Testing six moments of two boson modes

The a are boson annihilation operators. Does any state have these means?
  (a) ⟨a₁³⟩ = 0.3, ⟨a₁†a₁⟩ = 0.4, ⟨a₁²a₂²⟩ = 0.4, ⟨a₂†²a₁⟩ = −0.6, ⟨a₁†²a₁²⟩ = 0.4, ⟨a₂†²a₂²⟩ = 1
  (b) ⟨a₁³⟩ = 0, ⟨a₁†a₁⟩ = 1.04, ⟨a₁²a₂²⟩ = 0, ⟨a₂†²a₁⟩ = −0.24, ⟨a₁†²a₁²⟩ = 0.64, ⟨a₂†²a₂²⟩ = 0.16
  (c) ⟨a₁³⟩ = 0.5, ⟨a₁†a₁⟩ = 1, ⟨a₁²a₂²⟩ = −0.9, ⟨a₂†²a₁⟩ = 0.22, ⟨a₁†²a₁²⟩ = 0.46, ⟨a₂†²a₂²⟩ = 0.16
  (d) ⟨a₁³⟩ = 0, ⟨a₁†a₁⟩ = 0.36, ⟨a₁²a₂²⟩ = 0, ⟨a₂†²a₁⟩ = 0.08, ⟨a₁†²a₁²⟩ = 0.32, ⟨a₂†²a₂²⟩ = 0.32

(a) For A = x₁·a₁ + x₂·a₁†² + x₃·a₂² with real x, every state has ⟨A†A⟩ = xᵀMx ≥ 0. Here Mᵢⱼ is the real part of ⟨Oᵢ†Oⱼ⟩, for the operators O in A. The given means are real, so the adjoint of each operator has the same mean:
  M₁₁ = ⟨a₁†a₁⟩; M₁₂ = ⟨a₁³⟩; M₁₃ = ⟨a₂†²a₁⟩
  M₂₂ = 2 + 4⟨a₁†a₁⟩ + ⟨a₁†²a₁²⟩; M₂₃ = ⟨a₁²a₂²⟩
  M₃₃ = ⟨a₂†²a₂²⟩
With the given numbers, M = [[0.4, 0.3, −0.6], [0.3, 4, 0.4], [−0.6, 0.4, 1]]. No principal 2 × 2 minor is negative. Completing squares,
  10xᵀMx = (1/4)(4x₁ + 3x₂ − 6x₃)² + (1/4)(17x₂ + 2x₃)² − (69/2)x₂².

The squared forms are independent, so a negative coefficient makes xᵀMx negative for some x, and no state has these means. For example, A = 5a₁ − a₁†² + 3a₂² demands 2 + 29⟨a₁†a₁⟩ + 30⟨a₂†²a₁⟩ − 10⟨a₁³⟩ − 6⟨a₁²a₂²⟩ + ⟨a₁†²a₁²⟩ + 9⟨a₂†²a₂²⟩ ≥ 0, but 2 + 29·0.4 + 30·(−0.6) − 10·0.3 − 6·0.4 + 0.4 + 9 = −0.4.

(b) With the given numbers, M = [[1.04, 0, −0.24], [0, 6.8, 0], [−0.24, 0, 0.16]]. Completing squares,
  25xᵀMx = 170x₂² + (−3x₁ + 2x₃)² + 17x₁².

No square has a negative coefficient, which proves nothing by itself. But the means are those of (−2 + 3a₁† − a₂† + a₁†a₂† + 2a₁†² − a₂†²)|0⟩, of squared norm 25.

(c) With the given numbers, M = [[1, 0.5, 0.22], [0.5, 6.46, −0.9], [0.22, −0.9, 0.16]]. Completing squares,
  50xᵀMx = (1/8)(11x₁ − 45x₂ + 8x₃)² + (1/2232)(279x₁ + 695x₂)² − (40883/279)x₂².

No state has these means: A = a₁ − a₁†² − 5a₂² demands 2 + 5⟨a₁†a₁⟩ − 10⟨a₂†²a₁⟩ − 2⟨a₁³⟩ + 10⟨a₁²a₂²⟩ + ⟨a₁†²a₁²⟩ + 25⟨a₂†²a₂²⟩ ≥ 0, but 2 + 5 − 10·0.22 − 2·0.5 + 10·(−0.9) + 0.46 + 25·0.16 = −0.74.

(d) With the given numbers, M = [[0.36, 0, 0.08], [0, 3.76, 0], [0.08, 0, 0.32]]. Completing squares,
  25xᵀMx = 94x₂² + (1/2)(x₁ + 4x₃)² + (17/2)x₁².

The means pass, and are those of (4 + a₁† + 4a₂† + a₁†a₂† − 2a₁†² + 2a₂†²)|0⟩, of squared norm 50.